Casimir bounds for Fe₁₁ as an 11-site fragment of the honeycomb lattice

Sites 1, 7, 8, 11 are Fe²⁺ (s = 2); sites 2…6, 9, 10 are Fe³⁺ (s = 5/2). H = Σ J Sᵢ·Sⱼ over 11 bonds (model values, cm⁻¹):
J = 30 on 2–4, 3–4, 3–5, 4–6, 9–10
J = −4 on 1–3, 5–7, 6–8, 7–10
J = 2 on 7–8, 8–11
Bound E₀, the lowest of its 1.7×10⁸ energies, by splitting H into solvable pieces.

Bounds are rounded outwards (lower ones down, upper ones up). Gaps, the slack and its shares come from the printed numbers.

If H is a sum of pieces, E₀ is at least the sum of their lowest eigenvalues. S(A) sums the spins on the sites A, so S(A)² = Σ s(s+1) + 2Σ Sᵢ·Sⱼ. Two such spins of sizes a and b, coupled to c (written a ⊗ b → c), have S(A)·S(B) = [c(c+1) − a(a+1) − b(b+1)]/2.

Minimizing each bond, E₀ ≥ −4×4×2×(5/2) − 5×30×(5/2)×(5/2 + 1) − 2×2×2×(2 + 1) = −1416.5. That would need S₄·S(2,3,6) = −3×8.75 = −26.25, below its minimum −21.25.

A star is a site with some of its neighbours. A linear program shares the couplings among stars:
  30 S₃·S(4,5) ≥ −30×(5/2)×(5 + 1) = −450
  30 S₄·S(2,6) ≥ −30×(5/2)×(5 + 1) = −450
  2 S₈·S(7,11) ≥ −2×2×(4 + 1) = −20
  −4 S₁·S₃ ≥ −4×2×(5/2) = −20
  −4 S₅·S₇ ≥ −4×(5/2)×2 = −20
  −4 S₆·S₈ ≥ −4×(5/2)×2 = −20
  −4 S₇·S₁₀ ≥ −4×2×(5/2) = −20
  30 S₉·S₁₀ ≥ −30×(5/2)×(5/2 + 1) = −262.5
So E₀ ≥ −450 − 450 − 20 − 20 − 20 − 20 − 20 − 262.5 = −1262.5.

Any state's mean energy bounds E₀ from above. A collinear state with 4, 5, 7, 10, 11 down satisfies every bond and gives −5×187.5 − 4×20 − 2×8 = −1033.5. In a coupled state Sᵢ acts as gᵢS(A) (projection theorem), with g = 1 at first. Joining A to B adds the energy K times the product S(A)·S(B), where K = Σ J gᵢgⱼ over the bonds between them:
  Align S(1,8) to 4: g = 1/2.
  Align S(2,3,6) to 15/2: g = 1/3.
  Align S(4,5) to 5: g = 1/2.
  Align S(7,11) to 4: g = 1/2.
  S₉ with S₁₀, 5/2 ⊗ 5/2 → 0: product (0 − 8.75 − 8.75)/2 = −8.75, K = 30, energy −262.5.
  S(2,3,6) with S(4,5), 15/2 ⊗ 5 → 5/2: product (8.75 − 63.75 − 30)/2 = −42.5, K = 4×30×(1/3)×(1/2) = 20, energy −850; g scales by (63.75 − 42.5)/8.75 = 17/7 and −10/7.
  S(1,8) with S(2…6), 4 ⊗ 5/2 → 13/2: product (48.75 − 20 − 8.75)/2 = 10, K = −2×4×(1/2)×(17/21) = −68/21, energy −680/21; g scales by (20 + 10)/48.75 = 8/13 and 5/13.
  S(1…6,8) with S(7,11), 13/2 ⊗ 4 → 5/2: product (8.75 − 48.75 − 20)/2 = −30, K = −4×(−25/91)×(1/2) + 2×2×(4/13)×(1/2) = 106/91, energy −3180/91.
So E₀ ≤ −262.5 − 850 − 680/21 − 3180/91 < −1179.8, with S = 5/2 carried by S(1…8,11).

method | certified E₀ | relative gap to −1205.6
11 bonds | ≥ −1416.5 | 17%
+ 19 stars | ≥ −1262.5 | 4.7%
+ mixtures of S(A)², S(B)², S(A)·S(B) on pairs, ≤ 6 connected sites, stars or bicliques (0.9 s) | ≥ −1262.5 | 4.7%
SDP, ⟨O†O⟩ ≥ 0 for O linear in the spins (55 moments, <0.1 s) | ≥ −1452.5 | 20%
SDP, O quadratic (1595 moments, 2 s) | ≥ −1207.6 | 0.17%
collinear | ≤ −1033.5 | 14%
coupled | ≤ −1179.8 | 2.1%
matrix-product state (80 multiplets kept, S = 5/2, 3 s) | ≤ −1205.6 | 0

Uncertified ⟨Sᵢ·Sⱼ⟩ in the matrix-product state (coupled state in brackets): 4.31 (4.05) on 1–3, −7.22 (−7.08) on 2–4, −6.62 (−7.08) on 3–4, −7.78 (−7.08) on 3–5, −7.15 (−7.08) on 4–6, 4.51 (4.12) on 5–7, 4.61 (4.05) on 6–8, −4.53 (−4.62) on 7–8, 2.97 (0.00) on 7–10, −4.92 (−4.62) on 8–11, −8.60 (−8.75) on 9–10. The last split's slack, −1205.6 + 1262.5 = 56.9, divides among its pieces by how far their means in that state (from unrounded correlations) exceed their minima:
piece | mean | minimum | share
30 S₄·S(2,6) | −431.1 | −450 | 33%
30 S₃·S(4,5) | −432 | −450 | 32%
−4 S₇·S₁₀ | −11.9 | −20 | 14%
30 S₉·S₁₀ | −257.9 | −262.5 | 8%
−4 S₁·S₃ | −17.2 | −20 | 5%
−4 S₅·S₇ | −18.0 | −20 | 4%
−4 S₆·S₈ | −18.4 | −20 | 3%
2 S₈·S(7,11) | −18.9 | −20 | 2%
Rounding makes the shares total 101%.